A moment bootstrap for the t–J model on the honeycomb lattice with second-neighbour bonds at n = 2/3

Spin-½ electrons move on an infinite two-dimensional lattice with sites A and B in each cell, and the operators c are projected so that no site is doubly occupied. Each cell's bonds, with the far end's cell offset in brackets, are of two types:
  α (first neighbours): A–B, B–A(1,0), B–A(0,1), with t = 1, J = 1
  β (second neighbours): A–A(1,0), B–B(1,0), A–A(0,1), B–B(0,1), A–A(1,−1), B–B(1,−1), with t = −0.5, J = 0.25
Each site has nine bonds.

  H = Σ_bonds [−t T_ij + J(S_i·S_j − (1/4) n_i n_j)],

with T_ij = Σ_σ (c†_iσ c_jσ + h.c.), n_i = n_i↑ + n_i↓ and S_i the spin at i. There are n = 2/3 electrons per site, or 4/3 per cell, and e is the ground-state energy per site. Which families of operators raise the lower bound on e most?

Bounds on e are rounded outwards (lower ones down, upper ones up), and a tiny safety margin can shift even round values. Gaps and percentages come from the rounded bounds.

For any operators O_a, the matrix ⟨O_a† O_b⟩ is positive semidefinite. The expectation values (moments) of a ground state averaged over the symmetries of H obey this. So the least energy of all symmetric moments that do, and that have the given density, is a lower bound, which a sum of squares certifies. Sites are named by position, so B10 is site B of cell (1,0). The equation of motion
  [c↑(A11), H] = 0.5 [c↑(A01) + c↑(A02) + c↑(A10) + c↑(A12) + c↑(A20) + c↑(A21)] − [c↑(B01) + c↑(B10) + c↑(B11)] − 0.0625 [n(A01) + n(A02) + n(A10) + n(A12) + n(A20) + n(A21)] c↑(A11) + 0.125([S(A01) + S(A02) + S(A10) + S(A12) + S(A20) + S(A21)]·σ c(A11))↑ − 0.25 n(A11) [c↑(A01) + c↑(A02) + c↑(A10) + c↑(A12) + c↑(A20) + c↑(A21)] + 0.5(S(A11)·σ [c(A01) + c(A02) + c(A10) + c(A12) + c(A20) + c(A21)])↑ − 0.25 [n(B01) + n(B10) + n(B11)] c↑(A11) + 0.5([S(B01) + S(B10) + S(B11)]·σ c(A11))↑ + 0.5 n(A11) [c↑(B01) + c↑(B10) + c↑(B11)] − (S(A11)·σ [c(B01) + c(B10) + c(B11)])↑
suggests which O to try, with σ the Pauli matrices.

Positive density matrices on single bonds, kept throughout, give e ≥ −2.7501. At that optimum the amplitudes g = ⟨c†_i↑ c_j↑⟩ around a site have Σg² = 9 × 0.1667² ≈ 0.250, above Pauli's limit ⟨n↑⟩(1 − ⟨n↑⟩) = 0.333 × 0.667 ≈ 0.222. Operators are taken from windows: those of radius 0 to 3, counted in bonds, around the sites A00 B00 A01 A10 hold 4, 19, 46 and 85 sites. Taking as O every c_i and c†_i in the largest window gives −2.1457. That optimum has Σg² = 3 × 0.0954² + 6 × 0.0799² ≈ 0.066. The site is empty, spin up or spin down with probabilities 0.333, 0.3335 and 0.3335, and Cauchy–Schwarz limits Σg² to 0.333 × 0.3335 ≈ 0.111. With windows of radius 0, 1, 2 and 3 this bound is −2.3612, −2.1889, −2.1555 and −2.1457.

Upper bounds come from trial states. Uncorrelated sites, filled at random, have energy −0.25. A Fermi sea with one fixed spin direction on each site (a net spin of 0.02 per site) gives e ≤ −0.9108. Separate strips holding 13/18 of the bonds, in matrix-product states of bond dimension 120, give e ≤ −0.9941. A gap is the distance from a lower bound to −0.9941, relative to the energy −0.25 + 0.9941 = 0.7441 gained over the uncorrelated sites.

Each round now tries every remaining family and keeps the best. One-site operators fill the window of radius 1, and the others that of radius 0, which has 6 bonds. Here a pair i, j is a bond; a triple i, j, k is any three connected sites; ñ_i = n_i − 2/3. Adjoints and all spin components are included. The 5-site ρ is the density matrix of the sites A01 B01 A10 B10 A11. A ground state also has ⟨[H, O]⟩ = 0, which is tried for number-conserving O of low degree whose equation needs no new moments. Each entry is the rise of the rounded lower bound, in percent of the distance 1.1516 from −2.1457 to the upper bound, and 0 stands for anything under 0.05.
family | new moments at first | round 1 | round 2 | round 3 | round 4
{n_i, S_i, c†_i c_j} | 51 | 48.3 | 0 | 0.1 | 0.1
c_i c_j | 7 | 0 | 0 | 0 | 0
ñ_i c_j | 133 | 6.2 | 1.0 | 0.2 | 0.3
S_i c_j | 137 | 62.9 | kept | kept | kept
S_i S_j | 4 | 19.6 | 0 | 0 | 0
ñ_i ñ_j | 3 | 0 | 0 | 0 | 0
c†_i c_j c_k | 343 | 0 | 1.5 | 0.4 | kept
c_i c_j c_k | 18 | 0 | 0.3 | 0 | 0
5-site ρ | 240 | 56.6 | 2.6 | kept | kept
⟨[H, O]⟩ = 0 | 0 | no equations | no equations | no equations | no equations
Once S_i c_j is in, the gain from c†_i c_j c_k grows from 0% to 1.5%. Most of what 5-site ρ offered in round 1 is also supplied by S_i c_j. Most of what {n_i, S_i, c†_i c_j} offered in round 1 is also supplied by S_i c_j.

In the ladder each row adds to those above it. The last columns are some uncertified means at one optimum. Sums and limits use their unrounded values.
added | moments | largest matrix | seconds for this solve alone | lower bound | gap | T_ij on α | S_i·S_j on α | n_i n_j on α | T_ij on β | S_i·S_j on β | Σg² | its Cauchy–Schwarz limit
bonds only | 7 | 2 | <0.1 | −2.7501 | 236% | 0.667 | −0.250 | 0.333 | −0.667 | −0.250 | 0.250 | 0.111
c_i | 52 | 85 | 0.2 | −2.1457 | 155% | 0.382 | −0.357 | 0.476 | −0.320 | −0.380 | 0.066 | 0.111
S_i c_j | 189 | 97 | 0.3 | −1.4213 | 57% | 0.339 | −0.143 | 0.391 | −0.253 | −0.119 | 0.046 | 0.111
5-site ρ | 419 | 97 | 0.6 | −1.3909 | 53% | 0.339 | −0.122 | 0.390 | −0.275 | −0.087 | 0.050 | 0.111
c†_i c_j c_k | 741 | 121 | 2 | −1.3860 | 53% | 0.329 | −0.129 | 0.396 | −0.275 | −0.081 | 0.049 | 0.111
ñ_i c_j | 863 | 133 | 2 | −1.3821 | 52% | 0.328 | −0.126 | 0.399 | −0.276 | −0.082 | 0.049 | 0.111
all the others at once | 911 | 133 | 3 | −1.3774 | 52% | 0.327 | −0.120 | 0.400 | −0.283 | −0.073 | 0.050 | 0.111
A spin with nine neighbours has Σ_j S_i·S_j ≥ −2.75. In the row 'c_i', a site holds a spin with probability 0.667, which allows −1.834, yet the sum is −3.352. The later rows respect this to 0.01.

From the bound −1.3821 after round 4, leaving out c_i costs 0.1244; S_i c_j costs 0.0656; 5-site ρ costs 0.0144; c†_i c_j c_k costs 0.0063; ñ_i c_j costs 0.0039.

The gap 0.3833 of the best bound splits among the terms of H by the difference of their uncertified means:
term | coefficient per site | mean in the bound | in the best trial state | part of the gap
T_ij on α bonds | −1.5 | 0.3273 | 0.3146 | 0.0191
S_i·S_j on α bonds | 1.5 | −0.1204 | −0.0866 | 0.0507
n_i n_j on α bonds | −0.375 | 0.3996 | 0.3971 | 0.0009
T_ij on β bonds | 1.5 | −0.2833 | −0.0926 | 0.2861
S_i·S_j on β bonds | 0.75 | −0.0732 | −0.0309 | 0.0317
n_i n_j on β bonds | −0.1875 | 0.4065 | 0.4339 | −0.0051
These approximate parts add up to 0.3834.

Result: −1.3774 ≤ e ≤ −0.9941, a gap of 52%. The best mean-field energy found, −0.9108, is too high by 0.0833 to 0.4666.